Borromean windows of AABC and its parts, in Yukawa wells

Particles move in the three-dimensional continuum at zero total momentum, with H = Σkᵢpᵢ² + gΣxᵢⱼ v(rᵢⱼ), p = −i∇ and v(r) = −exp(−r)/r. Here k = ħ²/2m is 1 for A, 1 for B and 1/2 for C, and x is 1 for AA, 1 for AB, 0.64 for AC and 0.38 for BC. Like particles are bosons. For AAB, AAC, ABC and AABC, numbered as written, bound the critical g above which H has negative spectrum. Which can be bound while none of their parts is?

Bounds are rounded outwards (lower ones down, upper ones up), which can only narrow a proved window. The table's ratios come from the printed bounds, and are also rounded outwards.

Counting nodes at zero energy shows that p² + gv first binds at g₀ ∈ [1.6798, 1.6799]. So a pair binds at g₀(kᵢ + kⱼ)/x, which is in [3.359, 3.360] for AA, [3.359, 3.360] for AB, [3.937, 3.938] for AC and [6.630, 6.632] for BC.
If the kinetic energy T is at least Σaᵢⱼpᵢⱼ², with each pᵢⱼ conjugate to rᵢⱼ, then H ≥ 0 for g ≤ g₀ min(a/x). The naive shares (kᵢ + kⱼ)/(number of bodies − 1) drop each pair's overall motion, and Hall and Post's (kᵢ + kⱼ)(mᵢ + mⱼ)/Σm do not. Better still, take a simplex with squared edges Dᵢⱼ, put (Dⱼₗ − Dᵢₗ)/2Dᵢⱼ of each spectator's pₗ into pᵢⱼ, match T whenever pᵢ = −pⱼ and the rest vanish, and tune D until a is nearly proportional to x. Shares and their equations are exact rationals, used unrounded, and decimals of a/x are rounded down. In the other direction, a trial state has negative energy above g = ⟨T⟩/⟨−Σxv⟩.

AAB. For AA and AB, the naive a/x = (1, 1) gives 1.679, and Hall and Post's (4/3, 4/3) gives 2.239. Edges D₁₂ = 1 and D₁₃ = 1 give p₁₂ = (p₁ − p₂)/2 and p₁₃ = (p₁ − p₃)/2. Matching needs
a₁₂ + (1/2) a₁₃ = 2
(1/4) a₁₂ + (5/4) a₁₃ = 2
so T = (4/3) p₁₂² + (4/3) (p₁₃² + p₂₃²). Now a/x ≥ (4/3, 4/3), and nothing binds up to 2.239. A Gaussian with ⟨r²⟩ ≈ (4.05, 4.05) has ⟨T⟩ ≤ 2.224 and ⟨Σxv⟩ ≤ −0.6153, so its energy is negative from g = 3.615.

AAC. For AA and AC, the naive a/x = (1, 1.171) gives 1.679, and Hall and Post's (1, 1.757) gives 1.679. Edges D₁₂ = 28 and D₁₃ = 26 give p₁₂ = (p₁ − p₂)/2 and p₁₃ = (p₁ − p₃)/2 − (1/26)p₂. Matching needs
a₁₂ + (98/169) a₁₃ = 2
(1/4) a₁₂ + (205/169) a₁₃ = 3/2
so T = (526/361) p₁₂² + (338/361) (p₁₃² + p₂₃²). Now a/x ≥ (1.457, 1.462), and nothing binds up to 2.447. A Gaussian with ⟨r²⟩ ≈ (4.20, 3.94) has ⟨T⟩ ≤ 1.851 and ⟨Σxv⟩ ≤ −0.4673, so its energy is negative from g = 3.962.

ABC. For AB, AC and BC, the naive a/x = (1, 1.171, 75/38) gives 1.679, and Hall and Post's (1, 1.757, 2.960) gives 1.679. Edges D₁₂ = 40, D₁₃ = 39 and D₂₃ = 45 give p₁₂ = (p₁ − p₂)/2 + (3/40)p₃, p₁₃ = (p₁ − p₃)/2 + (5/78)p₂ and p₂₃ = (p₂ − p₃)/2 − (1/90)p₁. Matching needs
a₁₂ + 0.1900 a₁₃ + 0.2612 a₂₃ ≈ 2
0.1806 a₁₂ + a₁₃ + 0.2390 a₂₃ ≈ 1.5
0.3306 a₁₂ + 0.3182 a₁₃ + a₂₃ ≈ 1.5
so T ≈ 1.637 p₁₂² + 1.055 p₁₃² + 0.6230 p₂₃². Now a/x ≥ (1.636, 1.649, 1.639), and nothing binds up to 2.748. A Gaussian with ⟨r²⟩ ≈ (3.99, 3.92, 4.49) has ⟨T⟩ ≤ 1.842 and ⟨Σxv⟩ ≤ −0.4137, so its energy is negative from g = 4.453.

AABC. For AA, AB, AC and BC, the naive a/x = (2/3, 2/3, 25/32, 25/19) gives 1.119, and Hall and Post's (4/5, 4/5, 45/32, 45/19) gives 1.343. Edges D₁₂ = 57, D₁₃ = 60, D₁₄ = 56 and D₃₄ = 62 give p₁₂ = (p₁ − p₂)/2, p₁₃ = (p₁ − p₃)/2 + (1/40)p₂ + (1/20)p₄, p₁₄ = (p₁ − p₄)/2 − (1/112)p₂ + (1/56)p₃ and p₃₄ = (p₃ − p₄)/2 − (1/31)(p₁ + p₂). Matching needs
a₁₂ + 0.4513 a₁₃ + 0.5180 a₁₄ ≈ 2
(1/4) a₁₂ + 1.2756 a₁₃ + 0.2332 a₁₄ + 0.2833 a₃₄ ≈ 2
(1/4) a₁₂ + (13/64) a₁₃ + 1.2412 a₁₄ + 0.2188 a₃₄ ≈ 1.5
0.605 a₁₃ + 0.5364 a₁₄ + a₃₄ ≈ 1.5
so T ≈ 1.120 p₁₂² + 1.120 (p₁₃² + p₂₃²) + 0.7230 (p₁₄² + p₂₄²) + 0.4349 p₃₄². Now a/x ≥ (1.120, 1.119, 1.129, 1.144), and nothing binds up to 1.879. A Gaussian with ⟨r²⟩ ≈ (3.95, 4.14, 3.92, 4.31) has ⟨T⟩ ≤ 2.912 and ⟨Σxv⟩ ≤ −0.9553, so its energy is negative from g = 3.049.

Sums of correlated Gaussians (their number and time in brackets) give upper bounds. The last column is the critical g relative to the g at which one of the cluster's pairs first binds, so it is at most 1.
cluster | critical g ≥ | ≤, small basis | ≤, large basis | ratio
AAB | 2.239 | 2.766 (8, 0.2 s) | 2.721 (32, 1.6 s) | [0.666, 0.811]
AAC | 2.447 | 3.029 (8, 0.2 s) | 2.976 (32, 1.7 s) | [0.728, 0.886]
ABC | 2.748 | 3.373 (8, 0.2 s) | 3.274 (32, 0.8 s) | [0.817, 0.975]
AABC | 1.879 | 2.508 (10, 0.3 s) | 2.457 (48, 7.2 s) | [0.559, 0.732]
AAB is bound with no bound part for 2.721 < g ≤ 3.359. AAC is bound with no bound part for 2.976 < g ≤ 3.359. ABC is bound with no bound part for 3.274 < g ≤ 3.359. AABC has negative spectrum before any pair does, but AAB is only excluded up to 2.239, so which of them binds first is undecided.